H₂⁺ at a bond length of 1 in a spheroidal cavity, lowest σu state: a two-sided bound from Temple's inequality, and the terms that raise the lower bound

An electron moves around two fixed nuclei on the z axis: A, of charge 1, at z = −0.5, and B, of charge 1, at z = 0.5. Its distances are a from A and b from B. A hard wall confines it to a + b ≤ 2. E is the lowest level with angular momentum 0 about the z axis that is odd in z. In atomic units, without the constant Coulomb energy between A and B,
  H = −∇²/2 + V, with V = −1/a − 1/b.
The task is to bound E from both sides, without a basis set. Proved bounds are rounded outwards at each step, starting from unrounded values. The window and the final percentages come from the printed energies, and a number after “at most” is rounded up.

Use the prolate spheroidal coordinates λ = a + b and μ = a − b, and let p = λ² − μ², so that 1 ≤ λ ≤ 2, −1 ≤ μ ≤ 1 and V = −4λ/p. The lowest state is unique and has no nodes beyond those that its symmetry forces, so it is χ times a function of λ and μ that is even in μ, where χ = z. As ∇²χ = 0, ∇²(χf) = χΔf, where Δf = ∇²f + 2∇χ·∇f/χ. Then
  |∇λ|² = 4(λ² − 1)/p, |∇μ|² = 4(1 − μ²)/p, ∇λ·∇μ = 0, Δλ = 16λ/p − 8/(λp), Δμ = 8/(μp) − 16μ/p.

Let E₁ be the next level among states of this form, or the start of their continuum if there is none. On these states (H − E)(H − E₁) ≥ 0, as no level lies between. For a trial state with mean ⟨H⟩ < E₁ and variance σ² = ⟨H²⟩ − ⟨H⟩², that gives
  ⟨H⟩ − σ²/(E₁ − ⟨H⟩) ≤ E ≤ ⟨H⟩ (Temple's inequality).
E₁ may be replaced by a proved lower bound that is still above ⟨H⟩, but not by a variational estimate, which is too high. So first bound E₁ from below.

Share the kinetic energy between K = −κ∇²/2 − 1/a − 1/b and L = −η²∇²/2, with κ + η² = 1.
Take K first, without the wall. In every state of this symmetry ⟨1/a⟩ = ⟨1/b⟩, so both nuclei may be put at A. Dropping the condition on parity can then only lower each level. The result is hydrogen-like, with levels −2/(κn²), and among all states with this angular momentum about the axis there is one with n = 1 below those with n = 2. So its two lowest levels are at least K₀ = −2/κ and K₁ = −1/(2κ).
Now take L. The spheroid lies inside a sphere of radius 1, which has lower levels. The kinetic energy's levels are η²j²/2, where for the two lowest of this symmetry j is the first zero of the Bessel function of order 3/2 (j² > 20.19) or 7/2 (j² > 48.83). So its two lowest levels are at least L₀ = 10.09η² and L₁ = 24.41η².
By Weyl's inequality, E₁ is at least K₁ + L₀ and at least K₀ + L₁. Scan η from 0 to 0.95 in steps of 0.05. Some of the results, including the best, are:
  η | K₁ + L₀ | K₀ + L₁
  0 | −0.5 | −2.0
  0.3 | 0.3 | −0.1
  0.6 | 2.8 | 5.6
  0.9 | 5.5 | 9.2
  0.85 | 5.4 | 10.4
The best is η = 0.85, which proves E₁ ≥ 10.4.

So use E₁ ≥ 10.4. Now take ψ = χwP exp(−S), where w = 2 − λ vanishes on the wall. For any function g,
  H(χg exp(−S)) = χ(Wg + ∇S·∇g − Δg/2) exp(−S), with W = V + ΔS/2 − |∇S|²/2.
The variance is the mean square of Hψ/ψ − ⟨H⟩, the deviation of the local energy. Each round shows how much of it lies in a few regions, but chooses its term by scanning a fixed list of 14 terms for P and 3 for S. A constant in a denominator is tried at two values, and the better is used. Terms are ranked by the lower bound that they give. The best term, one of the next four, the one with the lowest ⟨H⟩ and a few drawn at random are shortlisted and optimized more thoroughly, and the best of them is kept. A large variational calculation, which is no part of the proof, is done first to set the regions and the constants, to measure gains and to judge when to stop.
The tables below are only computed. Those of the shortlists use unrounded values, and leave out near-ties with the best. For each state that is kept, P is optimized again after S is rounded, and ⟨H⟩ and σ² are enclosed by quadrature with rigorous error bounds.

Start with S = 0.8λ and P = 1.
Then ⟨H⟩ ≈ 6.951 and σ² ≤ 8.66. Temple's correction is at most 8.66/3.44 ≤ 2.52, which proves 4.43 ≤ E ≤ 6.96.

Round 1. Of four regions, which may overlap, those with the most variance are:
  region | probability | share of σ² | mean deviation there
  min(a, b) < 0.15 | 10% | 61% | 4.7
  λ < 1.06 | 8% | 43% | 0.8
  λ > 1.65 | 9% | 16% | 1.8
With all the parameters optimized again for each shortlisted term:
  term | its coefficient | ⟨H⟩ | σ² | lower bound
  λ² in S | 0.40 | 6.9703 | 4.74 | 5.59
  μ²/λ in P | −0.28 | 6.8013 | 0.832 | 6.570
  1/(3 + λ + μ) + 1/(3 + λ − μ) in P | −1.5 | 6.8347 | 1.35 | 6.457
  μ² in P | −0.31 | 6.7933 | 0.984 | 6.520
  μ⁴ in S | 0.23 | 6.8130 | 2.00 | 6.254
  μ² in S | 0.40 | 6.7960 | 0.985 | 6.523
Keep μ²/λ in P, although μ² in P gives a lower ⟨H⟩. Rounded, S = λ and P = 1 − 0.28μ²/λ.
Then ⟨H⟩ ≈ 6.8002 and σ² ≤ 0.834. Temple's correction is at most 0.834/3.59 ≤ 0.233, which proves 6.567 ≤ E ≤ 6.801.

Round 2. Of four regions, which may overlap, those with the most variance are:
  region | probability | share of σ² | mean deviation there
  min(a, b) < 0.15 | 9% | 16% | 1.0
  λ < 1.06 | 9% | 12% | 0.8
  λ > 1.65 | 8% | 39% | 0.2
With all the parameters optimized again for each shortlisted term:
  term | its coefficient | ⟨H⟩ | σ² | lower bound
  1/λ in P | −0.10 | 6.8026 | 0.788 | 6.584
  λ² in P | −0.086 | 6.7915 | 0.330 | 6.700
  1/(3 + λ + μ) + 1/(3 + λ − μ) in P | −3.2 | 6.7808 | 0.140 | 6.742
  1/(0.5 + λ) in P | −3.6 | 6.7845 | 0.450 | 6.660
  λ in P | −0.30 | 6.7846 | 0.182 | 6.734
Keep 1/(3 + λ + μ) + 1/(3 + λ − μ) in P. Rounded, S = 0.1λ and P = 1 + 0.27μ²/λ − 3.18(1/(3 + λ + μ) + 1/(3 + λ − μ)).
Then ⟨H⟩ ≈ 6.78035 and σ² ≤ 0.142. Temple's correction is at most 0.142/3.61 ≤ 0.0394, which proves 6.7409 ≤ E ≤ 6.7804.

Round 3. Of four regions, which may overlap, those with the most variance are:
  region | probability | share of σ² | mean deviation there
  min(a, b) < 0.15 | 8% | 39% | 0.25
  λ < 1.06 | 8% | 27% | −0.13
  λ > 1.65 | 9% | 23% | 0.04
With all the parameters optimized again for each shortlisted term:
  term | its coefficient | ⟨H⟩ | σ² | lower bound
  μ² in S | 0.43 | 6.77822 | 0.0181 | 6.7732
  1/(0.5 + λ) in P | −0.30 | 6.77983 | 0.120 | 6.7466
  1/λ² in P | −0.038 | 6.77968 | 0.111 | 6.7489
  μ⁶ in P | −0.0065 | 6.78026 | 0.125 | 6.7456
  μ⁴ in P | −0.0084 | 6.78071 | 0.132 | 6.7442
Keep μ² in S. Rounded, S = −0.04λ + 0.43μ² and P = 1 + 0.06μ²/λ − 2.97(1/(3 + λ + μ) + 1/(3 + λ − μ)).
Then ⟨H⟩ ≈ 6.778223 and σ² ≤ 0.0187. Temple's correction is at most 0.0187/3.62 ≤ 0.00517, which proves 6.77305 ≤ E ≤ 6.77823.

Round 4. Of four regions, which may overlap, those with the most variance are:
  region | probability | share of σ² | mean deviation there
  min(a, b) < 0.15 | 8% | 24% | −0.01
  λ < 1.06 | 8% | 25% | within ±0.005
  λ > 1.65 | 9% | 25% | 0.08
With all the parameters optimized again for each shortlisted term:
  term | its coefficient | ⟨H⟩ | σ² | lower bound
  λ³ in P | −0.027 | 6.778060 | 0.00639 | 6.77630
  1/λ in P | 0.067 | 6.778148 | 0.0159 | 6.77375
  μ⁶ in P | 0.0063 | 6.778014 | 0.00582 | 6.77641
  λ² in P | −0.093 | 6.778087 | 0.00762 | 6.77598
  λ in P | −0.21 | 6.778016 | 0.00392 | 6.77693
Keep λ in P, although μ⁶ in P gives a lower ⟨H⟩. Rounded, S = 0.4λ + 0.33μ² and P = 1 + 0.033μ²/λ − 1.085(1/(3 + λ + μ) + 1/(3 + λ − μ)) − 0.2062λ.
Then ⟨H⟩ ≈ 6.778019 and σ² ≤ 0.00401. Temple's correction is at most 0.00401/3.62 ≤ 0.00111, which proves 6.77690 ≤ E ≤ 6.77802.

Round 5. Of four regions, which may overlap, those with the most variance are:
  region | probability | share of σ² | mean deviation there
  min(a, b) < 0.15 | 8% | 35% | −0.02
  λ < 1.06 | 8% | 37% | −0.11
  μ² < 0.11 | 8% | 14% | 0.068
With all the parameters optimized again for each shortlisted term:
  term | its coefficient | ⟨H⟩ | σ² | lower bound
  1/(0.5 + λ + μ) + 1/(0.5 + λ − μ) in P | −0.0022 | 6.778008 | 0.00353 | 6.77703
  μ² in P | 0.022 | 6.777973 | 0.00135 | 6.77760
  μ⁶ in P | −0.0018 | 6.777982 | 0.00206 | 6.77741
  λ² in S | −0.049 | 6.777992 | 0.00278 | 6.77723
  μ⁴ in S | 0.012 | 6.777977 | 0.00192 | 6.77745
Keep μ² in P. Rounded, S = −0.4λ + 0.64μ² and P = 1 − 0.0022μ²/λ − 2.0678(1/(3 + λ + μ) + 1/(3 + λ − μ)) − 0.10564λ + 0.0222μ².
Then ⟨H⟩ ≈ 6.7779731 and σ² ≤ 0.00136. Temple's correction is at most 0.00136/3.62 ≤ 3.76×10⁻⁴, which proves 6.777597 ≤ E ≤ 6.777974.
In one more round, the best term closes less than a fifth of the gap from the last table's best bound to the large calculation's E, so stop here.

The window is 3.8×10⁻⁴ wide. The large variational calculation gives E ≈ 6.777963 and E₁ ≤ 23.7 (computed). So 97% of the window lies below E, and a better bound on E₁ could cut Temple's correction by at most 79%.